Delsarte–Yudin bounds for 7 particles on a circle with the double-Gaussian potential exp(−4r²) − 0.25 exp(−r²)

N = 7 classical particles lie on the unit circle in ℝ², and r is the chord between two. The energy E sums exp(−4r²) − 0.25 exp(−r²) over all 21 pairs, and E₀ is its minimum. Particles may coincide.

Bounds are rounded outwards (lower ones down, upper ones up). Gaps and the slack on the trial come from the printed bounds.

Write exp(−4r²) − 0.25 exp(−r²) as f(t), with t = x·y = 1 − r²/2. For a pair at the angle θ put P_k(t) = cos kθ. By the addition theorem, each structure factor S_k = 1 + (2/7) Σ_pairs P_k(t) is a sum of squares. For h = Σ c_k P_k,
E = 24.5 c₀ − 3.5 h(1) + Σ_pairs (f − h) + 3.5 Σ_(k≥1) c_k S_k,
so E₀ ≥ 24.5 c₀ − 3.5 h(1) if h ≤ f and c₁, c₂, … ≥ 0. Numerically f = 0.0663 + 0.161 P₁ + 0.173 P₂ + 0.144 P₃ + 0.0976 P₄ + 0.0567 P₅ + 0.0292 P₆ + 0.0135 P₇ + 0.00566 P₈ + … No coefficient with 1 ≤ k ≤ 20 is below −10⁻⁵.

Linear programs find h, and interval arithmetic proves h ≤ f. The dual optimum (uncertified) gives a particle w partners at each contact point t, and its first negative S_k shows the least degree worth trying next.
degree | t (w) with w ≥ 0.01 | f(t) | lower bound | next S_k ≤ −0.002 (k ≤ 30) | seconds
1 | 0.538 (6) | −0.074 | −1.563 | S₂ = −1.5 | 0.04
2 | −1 (0.41), 0.612 (5.6) | −0.005, −0.07 | −1.382 | S₃ = −4.5 | 0.04
3 | −0.68 (2.6), 0.617 (3.4) | −0.009, −0.07 | −0.899 | S₄ = −4.6 | 0.04
4 | −1 (1.3), −0.423 (2.5), 0.591 (2.2) | −0.005, −0.015, −0.072 | −0.7155 | S₅ = −2.4 | 0.04
5 | −0.901 (2), −0.223 (2), 0.623 (2) | −0.006, −0.022, −0.069 | −0.6702640 | – | 0.05

The best of 300 descents has, numerically, the same distances around every particle. Its pairs lie at t = −0.901 (×7), −0.223 (×7), 0.623 (×7), where f = −0.005582, −0.02162, −0.06855 (at the unrounded t). Its S_k start 0, 0, 0, 0, 0, 0, 7.0, 0. Its verified energy gives −0.6702640 ≤ E₀ ≤ −0.6702639. Random positions average 1.392, so the correlation energy (the amount that the upper bound saves) is 2.062. Relative to the correlation energy, the gap is 43% at degree 1, 35% at 2, 11% at 3, 2.2% at 4 and under 0.0001% at 5.

A short certificate is exactly
h = −0.002611 + 0.0307 P₁ + 0.05974 P₂ + 0.05112 P₃ + 0.02668 P₄ + 0.00762 P₅,
with h ≤ f proved on 22 subintervals. It has h(1) = 0.173249 against f(1) = 0.75, so E₀ ≥ −0.6703410. Its slack on the trial is 7.71×10⁻⁵. From unrounded values, the S_k supply under 0.1% of that. The table shares out the rest, assigning the trial's pairs to the nearest local minimum of f − h.
t | P₁, P₂, P₃, P₄, P₅ | f | h | pairs | share of slack
−0.901 | −0.901, 0.624, −0.223, −0.222, 0.623 | −0.005581 | −0.005584 | 7 | 27.1%
−0.223 | −0.223, −0.901, 0.625, 0.622, −0.902 | −0.021604 | −0.021604 | 7 | 0.8%
0.624 | 0.624, −0.221, −0.9, −0.902, −0.226 | −0.068465 | −0.068473 | 7 | 72.1%

The same h gives E₀ ≥ −0.0013055N² − 0.0866245N for every N.
N | lower | upper
5 | −0.466 | −0.363
6 | −0.5668 | −0.5303
7 | −0.6703410 | −0.6702639
8 | −0.7766 | −0.6972
9 | −0.886 | −0.601